Building a superpotential for a Coulomb potential with an exponential well in four dimensions, one function at a time

In the continuum in four dimensions, H = −½∇² + V(r) in atomic units, with V(r) = −1/r − 8e^(−r). Bound the lowest level E with ℓ = 0 and with ℓ = 2 by factorizing H. Errors are relative to the binding energy.

Bounds are rounded outwards (lower ones down, upper ones up). Errors come from the printed numbers, unless stated otherwise.

For ℓ = 0 and any φ(r), let A = d/dr − 3/(2r) + φ. On reduced radial functions H = ½A†A + L, where L = V + ½(φ′ + 3φ/r − φ²), so E ≥ inf L (Barta), as A†A ≥ 0. If the solution of Au = 0 has a finite norm and energy, it gives the upper bound ⟨L⟩. Maximizing inf L is a convex problem. Of 27 candidate terms, each step adds the one that does best and can be rounded and proved in interval arithmetic, with near ties going to the shorter formula. A few of the others, picked by rank, are compared with it, using unrounded and uncertified optima. The tables give each step's bounds, L at a few radii, and the time to round and prove the lower bound. Errors are measured from the middle of the node count's interval.

1. Alone, a constant leaves an error of 17%. Using 1/(2 + r) instead would make it 1.8 times as large, and using e^(−0.5r) instead would make it 2.1 times as large. With φ = 2, L = 2/r − 2 − 8e^(−r) ≥ −3.12, tightest at r ≈ 0.71. Here u = r^(3/2) exp(−2r).
2. Adding r e^(−0.5r) removes 96% of the error. That gain would be 96% as large with r/(4 + r²), 70% with r/√(1 + r²) and under 1% with 1/r. With φ = 0.82 + 2.086r e^(−0.5r), L = 0.23/r − 0.3362 + 4.172e^(−0.5r) − 2.23202r e^(−0.5r) − 8e^(−r) − 2.175698r²e^(−r) ≥ −2.679, tightest at r ≈ 0.48 and 1.3. Here u = r^(3/2) exp(−0.82r + 8.344e^(−0.5r) + 4.172r e^(−0.5r)).
3. Adding 1/(0.5 + r) removes 54% of the error. That gain would be 90% as large with r e^(−0.25r²), 54% with r/√(0.25 + r²) and under 1% with 1/r. With φ = 1.3 + 1.634r e^(−0.5r) − 0.316/(0.5 + r), L = 0.95/r − 0.845 − 0.474/(r(0.5 + r)) + 0.4108/(0.5 + r) + 3.268e^(−0.5r) − 2.5327r e^(−0.5r) + 0.108072/(0.5 + r)² + 0.516344r e^(−0.5r)/(0.5 + r) − 8e^(−r) − 1.334978r²e^(−r) ≥ −2.6697, tightest at r ≈ 0.46 and 1.2.
4. Adding e^(−5r) removes 83% of the error. That gain would be 97% as large with r e^(−0.25r²). With φ = 2.307 + 0.73r e^(−0.5r) − 0.99906/(0.5 + r) + 0.358e^(−5r), φ′ = 0.365(2 − r)e^(−0.5r) + 3.99624/(1 + 2r)² − 1.79e^(−5r) and L ≥ −2.6632, tightest at r ≈ 0.44 and 1.1.
5. Adding r e^(−0.25r²) removes 42% of the error. That gain would be 47% as large with r e^(−r). With φ = 2.2 + 0.887r e^(−0.5r) − 0.9306/(0.5 + r) + 0.328e^(−5r) − 0.0426r e^(−0.25r²), φ′ = 0.4435(2 − r)e^(−0.5r) + 3.7224/(1 + 2r)² − 1.64e^(−5r) + 0.0213(r² − 2)e^(−0.25r²) and L ≥ −2.66266, tightest at r ≈ 0.45, 1.0 and 1.9.

A validated node count gives −2.66190330 < E < −2.66190329.
step | lower | error | upper | error | L(0.2) | L(0.53) | L(0.9) | L(1.4) | L(2) | time
1 | −3.12 | 17% | −2.610 | 1.9% | 1.45 | −2.94 | −3.03 | −2.54 | −2.08 | 7 ms
2 | −2.679 | 0.64% | −2.66136 | 0.020% | −2.436 | −2.678 | −2.670 | −2.676 | −2.589 | 30 ms
3 | −2.6697 | 0.29% | −2.66161 | 0.011% | −2.6347 | −2.6685 | −2.6673 | −2.6655 | −2.5978 | 70 ms
4 | −2.6632 | 0.049% | −2.6619010 | 0.000086% | −2.6395 | −2.6629 | −2.6630 | −2.6624 | −2.6572 | 0.1 s
5 | −2.66266 | 0.028% | −2.66190235 | 0.000036% | −2.6401 | −2.66246 | −2.66255 | −2.66236 | −2.66257 | 0.2 s

Refitting without one term multiplies the final unrounded error by 3.6 (a constant), 22 (r e^(−0.5r)), 2.5 (1/(0.5 + r)), 2.0 (e^(−5r)) and 1.7 (r e^(−0.25r²)).

For ℓ = 2, L = V + ½(φ′ + 7φ/r − φ²).

1. Alone, e^(−0.1r) leaves an error of 26%. Using 1/(5 + r) instead would make it 1.8 times as large, and using 1/√r instead would make it 4.3 times as large. With φ = 1.84e^(−0.1r), L = −1/r + 6.44e^(−0.1r)/r − 0.092e^(−0.1r) − 1.6928e^(−0.2r) − 8e^(−r) ≥ −0.159, tightest at r ≈ 2.1 and 6.3.
2. Adding r e^(−r²) removes 57% of the error. That gain would be 98% as large with r/(4 + r²). With φ = 1.76e^(−0.1r) − 0.73r e^(−r²), L = −1/r + 6.16e^(−0.1r)/r − 0.088e^(−0.1r) − 1.5488e^(−0.2r) − 8e^(−r) − 2.92e^(−r²) + 0.73r²e^(−r²) + 1.2848r e^(−r(0.1 + r)) − 0.26645r²e^(−2r²) ≥ −0.14, tightest at r ≈ 2.3 and 6.6.
3. Adding r/(4 + r²) removes 14% of the error. That gain would be 88% as large with r e^(−0.5r). With φ = 1.5e^(−0.1r) − 0.65r e^(−r²) + 0.9r/(4 + r²), L = −1/r + 5.25e^(−0.1r)/r − 0.075e^(−0.1r) − 1.125e^(−0.2r) + 3.6/(4 + r²) − 1.35r e^(−0.1r)/(4 + r²) − 8e^(−r) − 1.305r²/(4 + r²)² − 2.6e^(−r²) + 0.65r²e^(−r²) + 0.975r e^(−r(0.1 + r)) + 0.585r²e^(−r²)/(4 + r²) − 0.21125r²e^(−2r²) ≥ −0.138, tightest at r ≈ 0.99, 2.5 and 6.3.

A validated node count gives −0.1259 < E < −0.1258.
step | lower | error | upper | error | L(1) | L(2) | L(3.1) | L(4.9) | L(9) | time
1 | −0.159 | 26% | u ∉ L² | – | 0.415 | −0.156 | −0.137 | −0.150 | −0.138 | 10 ms
2 | −0.14 | 11% | u ∉ L² | – | −0.131 | −0.133 | −0.123 | −0.129 | −0.126 | 50 ms
3 | −0.138 | 9.7% | u ∉ L² | – | −0.136 | −0.123 | −0.129 | −0.132 | −0.122 | 80 ms

At step 3 the dual optimum (uncertified), the lowest-energy distribution that these terms can't rule out, puts probabilities 0.016, 0.937 and 0.047 at r ≈ 0.970, 2.48 and 6.22. Its ⟨r⟩ ≈ 2.63 and ⟨V⟩ ≈ −1.08 compare with the true 3.42 and −0.907.